Casimir bounds for a Heisenberg magnet on a graph of eight sites and eight bonds

Site i has spin sᵢ and spin vector Sᵢ (ħ = 1). Enclose the lowest eigenvalue E₀ of
  (a) H = 3S₁·S₂ + 2S₂·S₃ + 3S₂·S₄ + 2S₃·S₅ + 3S₄·S₆ + 2S₄·S₇ + 3S₅·S₈ + 2S₇·S₈, with all spins 1/2
  (b) H = 2S₁·S₂ + S₂·S₃ + S₂·S₄ + 2S₃·S₅ + 2S₄·S₆ + S₄·S₇ + S₅·S₈ + 2S₇·S₈, with spin 1/2 on sites 1, 2, 4 and 6; 1 on sites 3, 5, 7 and 8
  (c) H = 2S₁·S₂ + S₂·S₃ + 2S₂·S₄ + 2S₃·S₅ + 2S₄·S₆ + S₄·S₇ + 2S₅·S₈ + 2S₇·S₈, with all spins 1/2

Bounds are rounded outwards (lower ones down, upper ones up). Percentages come from the rounded numbers as printed.

(a) Giving each term its own lowest eigenvalue, E₀ ≥ −15. Larger blocks can do better, and the addition of angular momenta solves some of them.

If the spins of two groups of sites add up to p ≥ q, the scalar product of their spin vectors is at least −q(p + 1). Allowing stars (a site with some of its neighbours), write H as the sum of the left sides in
  S₁·S₂ ≥ −(1/2)·(3/2) = −3/4
  S₃·S₅ ≥ −3/4
  S₄·S₆ ≥ −3/4
  S₂·(S₁ + S₃) ≥ −(1/2)·2 = −1
  S₂·(S₁ + S₃ + S₄) ≥ −(1/2)·(5/2) = −5/4
  2S₄·(S₂ + S₆ + S₇) ≥ −2·(1/2)·(5/2) = −5/2
  S₅·(S₃ + S₈) ≥ −1
  2S₈·(S₅ + S₇) ≥ −2·(1/2)·2 = −2
The shared terms add up: 1 + 1 + 1 = 3 for S₁·S₂; 1 + 1 = 2 for S₃·S₅, S₂·S₃; 1 + 2 = 3 for S₄·S₆, S₂·S₄, S₅·S₈. So E₀ ≥ −10.

For an upper bound, take 4a + 3b − 2c − 2d, where a = (1,2)(3,5)(4,6)(7,8), b = (1,2)(3,7)(4,6)(5,8), c = (1,6)(2,3)(4,7)(5,8), d = (1,7)(2,4)(3,6)(5,8) are products of singlets (↑↓ − ↓↑)/√2. Between two of them, Sᵢ·Sⱼ is −3/4 or 3/4 times the overlap if their bonds link i to j in an odd or even number of steps, and otherwise 0. So
  ⟨a|H|a⟩ = (3/4)(−3 − 2 − 3 − 2) = −15/2
  ⟨a|b⟩ = 1/2, ⟨a|H|b⟩ = (3/8)(−3 − 2 − 3 − 3 − 2) = −39/8
  ⟨a|c⟩ = −1/8, ⟨a|H|c⟩ = (−3/32)(−3 − 2 − 3 − 2 − 3 − 2 − 3 − 2) = 15/8
  ⟨a|d⟩ = −1/8, ⟨a|H|d⟩ = (−3/32)(−3 − 2 − 3 − 2 − 3 − 2 − 3 − 2) = 15/8
  ⟨b|H|b⟩ = (3/4)(−3 − 3 − 3) = −27/4
  ⟨b|c⟩ = −1/4, ⟨b|H|c⟩ = (−3/16)(−3 − 2 − 3 − 3 − 2 − 3) = 3
  ⟨b|d⟩ = −1/4, ⟨b|H|d⟩ = (−3/16)(−3 − 2 − 3 − 3 − 2 − 3) = 3
  ⟨c|H|c⟩ = (3/4)(−2 − 2 − 3) = −21/4
  ⟨c|d⟩ = 1/4, ⟨c|H|d⟩ = (3/16)(−3 − 2 − 3 − 3 − 2 − 3) = −3
  ⟨d|H|d⟩ = (3/4)(−3 − 3) = −9/2
and ⟨H⟩ = [16·(−15/2) + 24·(−39/8) − 16·(15/8) − 16·(15/8) + 9·(−27/4) − 12·3 − 12·3 + 4·(−21/4) + 8·(−3) + 4·(−9/2)]/[16 + 24·(1/2) − 16·(−1/8) − 16·(−1/8) + 9 − 12·(−1/4) − 12·(−1/4) + 4 + 8·(1/4) + 4] = −657/76 ≤ −8.6447.

Hence −10 ≤ E₀ ≤ −8.6447, a gap of 16% of the trial energy's depth below the spectrum's mean (at 0). Numerically (uncertified) E₀ ≈ −8.9009, so the lower bound has 81% of the slack.

(b) Term by term, E₀ ≥ −63/4.

Allowing stars, write H as the sum of the left sides in
  S₁·S₂ ≥ −3/4
  2S₃·S₅ ≥ −2·1·2 = −4
  S₄·S₆ ≥ −3/4
  S₇·S₈ ≥ −1·2 = −2
  S₂·(S₁ + S₃) ≥ −5/4
  S₄·(S₂ + S₆ + S₇) ≥ −(1/2)·3 = −3/2
  S₈·(S₅ + S₇) ≥ −1·3 = −3
Here 1 + 1 = 2 for S₁·S₂, S₄·S₆, S₇·S₈. So E₀ ≥ −53/4 = −13.25.

For an upper bound, take the state with
  the singlets S₁·S₂ = S₄·S₆ = −3/4, S₃·S₅ = S₇·S₈ = −2
A bond between separate factors of the state gives ⟨Sᵢᶻ⟩⟨Sⱼᶻ⟩. This gives ⟨H⟩ = 2·(−3/4) + 2·(−2) + 2·(−3/4) + 2·(−2) = −11.

Hence −13.25 ≤ E₀ ≤ −11, a gap of 20% of the trial energy's depth below the spectrum's mean (at 0). Numerically E₀ ≈ −11.7220, so the lower bound has 68% of the slack.

(c) Term by term, E₀ ≥ −21/2.

Allowing stars, write H as the sum of the left sides in
  S₁·S₂ ≥ −3/4
  2S₃·S₅ ≥ −2·(1/2)·(3/2) = −3/2
  S₄·S₆ ≥ −3/4
  S₂·(S₁ + S₃ + S₄) ≥ −5/4
  S₄·(S₂ + S₆ + S₇) ≥ −5/4
  2S₈·(S₅ + S₇) ≥ −2
Here 1 + 1 = 2 for S₁·S₂, S₄·S₆, S₂·S₄. So E₀ ≥ −15/2 = −7.5.

For an upper bound, take 2a + b − c, where a = (1,2)(3,5)(4,6)(7,8), b = (1,2)(3,7)(4,6)(5,8), c = (1,6)(2,4)(3,5)(7,8). Between two of them, Sᵢ·Sⱼ is −3/4 or 3/4 times the overlap if their bonds link i to j in an odd or even number of steps, and otherwise 0. So
  ⟨a|H|a⟩ = (3/4)(−2 − 2 − 2 − 2) = −6
  ⟨a|b⟩ = 1/2, ⟨a|H|b⟩ = (3/8)(−2 − 2 − 2 − 2 − 2) = −15/4
  ⟨a|c⟩ = −1/2, ⟨a|H|c⟩ = (−3/8)(−2 − 2 − 2 − 2 − 2) = 15/4
  ⟨b|H|b⟩ = (3/4)(−2 − 2 − 2) = −9/2
  ⟨b|c⟩ = −1/4, ⟨b|H|c⟩ = (−3/16)(−2 − 2 − 2 − 2 − 2 − 2) = 9/4
  ⟨c|H|c⟩ = (3/4)(−2 − 2 − 2) = −9/2
and ⟨H⟩ = [4·(−6) + 4·(−15/4) − 4·(15/4) − 9/2 − 2·(9/4) − 9/2]/[4 + 4·(1/2) − 4·(−1/2) + 1 − 2·(−1/4) + 1] = −45/7 ≤ −6.4285.

Hence −7.5 ≤ E₀ ≤ −6.4285, a gap of 17% of the trial energy's depth below the spectrum's mean (at 0). Numerically E₀ ≈ −6.5960, so the lower bound has 84% of the slack.